Bounds on the charge gap of a C₁₀H₁₀ hydrocarbon with one pentagon in the Hubbard model

The molecule is C₁₀H₁₀, with the SMILES C=CC(C=C)=C1C=CC=C1. Its 10 carbons, numbered in that order, have one π orbital each, and the 10 bonds are 1–2–3–4–5, 6–7–8–9–10, 3–6 and 6–10. The Hamiltonian is H = −t Σ hᵢⱼ + U Σ nᵢ↑nᵢ↓, where hᵢⱼ = Σσ (c†ᵢσ cⱼσ + h.c.) hops along a bond. Here t = 1 and U = 1, so energies are in units of t.

E(N) is the lowest energy of this finite lattice model with N π electrons and any spin. We bound Δ = E(11) + E(9) − 2E(10), the model's ionization energy less its electron affinity.

Bounds are rounded outwards (lower ones down, upper ones up). Differences and percentages come from the printed numbers.

The Hückel levels are −2.2512, −1.6865, −1, −0.7244, −0.6180, 0.1214, 1, 1.3962, 1.6180 and 2.1445, so 10 free electrons close a shell below a gap of 0.7394. Atom by atom, the frontier orbitals are (0, 0, 0, 0, 0, 0, 0.60, 0.37, −0.37, −0.60) at −0.6180 and (0.50, −0.06, −0.50, −0.06, 0.50, 0.18, 0.24, −0.21, −0.21, 0.24) at 0.1214.

energy | N = 9 | N = 10 | N = 11 | second difference
free electrons | −11.9422 | −12.5602 | −12.4388 | 0.7394
least interaction energy | 0 | 0 | 1 | 1
best determinant found (upper bounds) | −9.976 | −10.021 | −9.464 | 0.602
Lanczos vector (upper bounds) | −10.144 | −10.209 | −9.627 | 0.647

The Lanczos vectors have spins 1/2, 0 and 1/2. To prove Δ > 0, lower bounds on E(9) and E(11) must add up to more than 2×(−10.209) = −20.418. For each N we minimize ⟨H⟩ over moments for which ⟨A†B⟩ is a positive semidefinite matrix and ⟨A†(Σnᵢ − N)⟩ = 0, averaging over the four permutations of the atoms that preserve H, and verify the dual solution in interval arithmetic. For N = 9 and 11 every multiplet has a member with total Sᶻ = ½, so that is fixed too. Rung 0 draws A and B from 1, cᵢσ, nᵢ, nᵢ↑nᵢ↓, cᵢ↑cᵢ↓ and the spins Sᵢ, and each later rung adds a family, all together with adjoints, spin-rotated images and i ↔ j.

rung | added | most moments | seconds | E(9) ≥ | E(10) ≥ | E(11) ≥ | Δ ≥ | Δ ≤
0 | – | 279 | 0.4 | −11.931 | −12.291 | −11.439 | −2.952 | 4.811
1 | nᵢ↓cᵢ↑ on the 10 atoms | 397 | 0.5 | −10.379 | −10.381 | −9.751 | 0.288 | 0.991
2 | Sᶻᵢcⱼ↑ + S⁻ᵢcⱼ↓ on the 10 bonds | 800 | 1.6 | −10.240 | −10.276 | −9.678 | 0.500 | 0.781
3 | Sᶻᵢcₖ↑ + S⁻ᵢcₖ↓ on the 12 pairs i, k two bonds apart | 1588 | 10 | −10.195 | −10.237 | −9.654 | 0.569 | 0.703
4 | nᵢcⱼ↑ on the 10 bonds | 2376 | 28 | −10.184 | −10.231 | −9.646 | 0.588 | 0.691
5 | c†ⱼ↓cᵢ↑cᵢ↓ on the 10 bonds | 3340 | 54 | −10.167 | −10.220 | −9.636 | 0.615 | 0.669
6 | c†ᵢσ cⱼσ′ and cᵢσ cⱼσ′ on the 10 bonds | 3737 | 83 | −10.166 | −10.220 | −9.636 | 0.616 | 0.669

Rung 1 is the first to prove Δ > 0. By the last, 10 electrons are favoured over both 9 and 11 for every chemical potential between −10.209 + 10.166 = −0.043 and −9.636 + 10.209 = 0.573. Rung 5 shows that the determinants' 0.602 is too low. The last brackets on the three energies are 0.022, 0.011 and 0.009 wide, which makes that on Δ 0.053 wide, or 8.2% of the trial states' |Δ|.

Rung 4 gives these bounds when it is told less about the sector.

rung 4 with | E(9) ≥ | E(10) ≥ | E(11) ≥ | Δ ≥ | Δ ≤
no condition on Sᶻ | −10.214 | −10.231 | −9.673 | 0.531 | 0.691
only ⟨Σnᵢ⟩ = N | −10.214 | −10.231 | −9.673 | 0.531 | 0.691

These are some of the last rung's uncertified moments, with the symmetry-averaged trial states' in brackets.

moment | N = 9 | N = 10 | N = 11
⟨n₁⟩ | 0.856 (0.854) | 0.879 (0.876) | 1.048 (1.047)
⟨n₂⟩ | 0.970 (0.973) | 0.978 (0.978) | 1.021 (1.020)
⟨n₃⟩ | 0.819 (0.814) | 0.839 (0.835) | 1.038 (1.036)
⟨n₆⟩ | 1.018 (1.034) | 1.052 (1.054) | 1.139 (1.140)
⟨n₇⟩ | 0.815 (0.804) | 1.111 (1.113) | 1.180 (1.181)
⟨n₈⟩ | 0.941 (0.945) | 1.087 (1.089) | 1.163 (1.164)
Σ⟨nᵢ↑nᵢ↓⟩ | 1.567 (1.614) | 2.126 (2.151) | 2.620 (2.638)

For other values of U rung 4 gives:

U | E(9) | E(10) | E(11) | Δ ≥ | trial Δ | Δ ≤
2 | [−8.843, −8.704] | [−8.357, −8.267] | [−7.223, −7.157] | 0.468 | 0.673 | 0.853
4 | [−7.054, −6.720] | [−5.833, −5.606] | [−3.275, −3.096] | 0.883 | 1.396 | 1.850
8 | [−5.287, −4.830] | [−3.398, −3.192] | [2.645, 2.926] | 3.742 | 4.480 | 4.892
16 | [−4.015, −3.592] | [−1.766, −1.661] | [11.981, 12.278] | 11.288 | 12.008 | 12.218